The vertical singlet–triplet gap of the triaminocyclopropenyl cation, by partitioning

The triaminocyclopropenyl cation, C₃H₆N₃⁺, is the planar ring C(NH₂)–C(NH₂)–C(NH₂), numbered 1 to 3 in that order, with N4 on C1, N5 on C2 and N6 on C3. The ring atoms lie on a circle in the yz plane, with z pointing from its centre to C1 and numbers increasing from +z towards +y, and outside bonds are radial (120° angles within substituents). Its bonds, and their symmetric copies, are C1–C2 = 1.39, C1–N4 = 1.33 and N–H = 1.01 Å. Ĥ is the Coulomb Hamiltonian of 8 π electrons (36 more are frozen) in 6 orbitals: π₁² π₂² π₃² π₄² of Hartree–Fock (RHF) in cc-pVDZ, and the 2 virtual π combinations closest to the STO-3G space. Its rounded integrals define a finite-basis problem, not the continuum one. Energies are in mEh, with totals counted from E(RHF) = −280.214 Eh. The Fock levels are π₁ −786, π₂ −662, π₃ −662, π₄ −499, π₅ 117 and π₆ 117. Percentages are uncertified weights of vectors in excitations i → a of the RHF determinant (only the largest are listed). The active orbitals are then relaxed to minimize the mean energy of the two states below (CASSCF), and keep their names.

Bound G = E(triplet) − E(singlet) between the lowest states of each spin in these orbitals (labels in C₂v), from growing sets of perturbatively selected configurations. Bounds are rounded outwards. Widths are taken from the printed bounds; other table entries, intermediate steps and diagnostics use unrounded values.

As an exception, the bounds on G come from the printed bounds on the two energies. The Ritz bound U is rounded up.

Each set starts from the heaviest configuration in its spin's lowest state, as found by an untimed diagonalization. The kept configurations give a Ritz bound U, with residual r. Replacing Ĥ's block among the others by anything smaller gives a lower bound, as a small Schur complement. Two choices are a flat floor q, and a scaled diagonal U + κ(D − U), with D each configuration's mean energy. The best q and κ are found from that whole block, and proved by Cholesky factorizations. For small r, the scaled bound is usually about U − e₂/κ, where e₂ = Σr²/(D − U) is the second-order correction.

The singlet (57 ¹A₁ states) starts from RHF's occupations. Its largest second-order terms are 4.87 (π₄² → π₅²), 4.78 (π₄² → π₆²) and 3.25 (π₂² → π₅²). With a residual norm of 165.45 and q = 287, the flat bound is 144.24 − √(142.76² + 165.45²) ≈ −74.3.
kept | ms | U | ‖r‖ | q | flat bound | e₂ | κ | scaled bound | state that limits κ
1 | 4 | 1.5 | 165 | 287 | −74.3 | 28.0 | 0.59 | −42.5 | 46% π₄ → π₆
2 | 3 | −3.2 | 154 | 295 | −68.4 | 22.8 | 0.61 | −38.6 | 15% π₁ → π₆
5 | 3 | −12.7 | 121 | 304 | −54.1 | 13.2 | 0.62 | −33.6 | 16% π₁ → π₆
10 | 5 | −19.8 | 78.6 | 310 | −38.6 | 5.26 | 0.63 | −28.4 | 24% π₄ → π₆
17 | 6 | −23.7 | 49.9 | 324 | −32.7 | 1.88 | 0.69 | −26.8 | 31% π₄ → π₆
27 | 6 | −25.42 | 26.2 | 549 | −26.70 | 0.372 | 0.74 | −25.95 | 16% π₃² π₄² → π₅² π₆²
With 17 kept, the scaled bound is 0.99 under the uncertified −25.810, and the flat one 6.9. Plain U − e₂ is no bound: with 10 kept it gives −25.06, above that −25.810.

The triplet (49 ³A₁ states) starts from π₄ → π₆. Its largest second-order terms are 15.1 (π₁ → π₆), 8.51 (π₂ π₄ → π₅ π₆) and 4.61 (π₂ → π₅). With a residual norm of 168.10 and q = 347, the flat bound is 292.51 − √(54.49² + 168.10²) ≈ 115.7.
kept | ms | U | ‖r‖ | q | flat bound | e₂ | κ | scaled bound | state that limits κ
1 | 5 | 238.1 | 168 | 347 | 115.7 | 52.0 | 0.51 | 163.5 | 65% π₃ → π₆
2 | 5 | 223.8 | 134 | 348 | 126.9 | 22.6 | 0.53 | 179.4 | 68% π₃ → π₆
7 | 5 | 218.3 | 116 | 642 | 186.1 | 13.2 | 0.69 | 198.3 | 15% π₂² π₄ → π₅² π₆
10 | 5 | 216.0 | 112 | 642 | 186.6 | 11.4 | 0.70 | 199.2 | 15% π₃² π₄ → π₅² π₆
16 | 5 | 208.9 | 75.4 | 668 | 195.9 | 5.23 | 0.72 | 201.3 | 39% π₃ π₄ → π₆²
23 | 6 | 206.4 | 54.1 | 680 | 199.8 | 2.59 | 0.73 | 202.6 | 35% π₃ π₄ → π₆²
With 16 kept, the scaled bound is 2.3 under the uncertified 203.579, and the flat one 7.7. Plain U − e₂ is no bound: with 7 kept it gives 205.1, above that 203.579. Ignoring the signs outside the kept 16, as Gershgorin's discs do, would cut κ from 0.72 to 0.27.

Factorizations show that no other symmetry of either spin in this space falls below its bound. Row by row, with the better lower bound, G lies in [162.0, 280.6], [182.6, 262.4], [211.0, 251.9], [219.0, 244.4], [225.0, 235.7] and [228.02, 232.35]. The last is [6.20, 6.33] eV, with a width of 1.9% of the uncertified |G| = 229.4 mEh. In this space the singlet is lower, as row 1 is the first to show.